An electron in a nanocrystal of tetrahedral symmetry with 4 facets

In nm, the crystal is cut out by x + y − z ≤ 6, with its images under permutations of x, y and z and changes of two signs. Bound the lowest eigenvalue λ of the continuum −∇² with hard walls, and the confinement energy 38.1λ/m meV for an effective mass of m = 0.25 electron masses.

Bounds are rounded outwards (lower ones down, upper ones up). Gaps, percentages and energies in meV come from the printed bounds.

facet | copies | corners | area | distance from (0, 0, 0) | copies×area/distance
x + y − z = 6 | 4 | (6, −6, −6), (−6, 6, −6), (6, 6, 6) | 72√3 | 2√3 | 144

The volume is 576, and a ball of that volume has a lower level (Faber–Krahn), so λ ≥ 0.3704. A trial state that is constant on scaled copies of the surface gives λ ≤ π²Σ(area/distance)/(3×volume) ≈ π²×144.00/(3×576.00), at most 0.8225.

The section at height z or −z has the area S = 72 − 2z² for 0 ≤ z ≤ 6. By Faber–Krahn in the plane it costs at least V = (2.4048255…)²π/S, so the lowest level of −f″ + Vf is a lower bound. With each slab's least V, integrate −f″ + Vf = 0.356f downwards from f(6) = 0:

down to z | largest S | V ≥ | −f′/f
5.6 | 9.280 | 1.95 | 2.71
5.2 | 17.92 | 1.01 | 1.45
4.8 | 25.92 | 0.700 | 1.01
4.4 | 33.28 | 0.545 | 0.774
4 | 40.00 | 0.454 | 0.622
3.6 | 46.08 | 0.394 | 0.510
3.2 | 51.52 | 0.352 | 0.422
2.8 | 56.32 | 0.322 | 0.350
2.4 | 60.48 | 0.300 | 0.287
2 | 64.00 | 0.283 | 0.231
1.6 | 66.88 | 0.271 | 0.180
1.2 | 69.12 | 0.262 | 0.133
0.8 | 70.72 | 0.256 | 0.088
0.4 | 71.68 | 0.253 | 0.045
0 | 72.00 | 0.252 | 0.0029

With no node and f still growing at the middle, λ ≥ 0.356. Among states even under x ↔ y and x ↔ −y, Liu's Crouzeix–Raviart bound (7284 faces) puts the first two levels above 0.479 and 0.823. Given the second, Lehmann–Goerisch turns each Ritz upper bound into a lower one, here with polynomials on 40 tetrahedra:

degree | functions | lower | upper | gap/upper | time
2 | 50 | 0.505 | 0.536 | 5.8% | 8 ms
3 | 172 | 0.52358 | 0.52459 | 0.19% | 20 ms
4 | 412 | 0.524188 | 0.524224 | 0.0069% | 30 ms
6 | 1406 | 0.52421077 | 0.52421082 | 9.5×10⁻⁶% | 0.2 s

With 0.52421077 ≤ λ ≤ 0.52421082, the energy is 79.8897 to 79.8898 meV, of which Faber–Krahn proves 71% and the slices 68%. The lowest level that is odd under x ↔ y lies in [0.96715, 0.96784], by the same method, so it is 67.50 to 67.61 meV higher.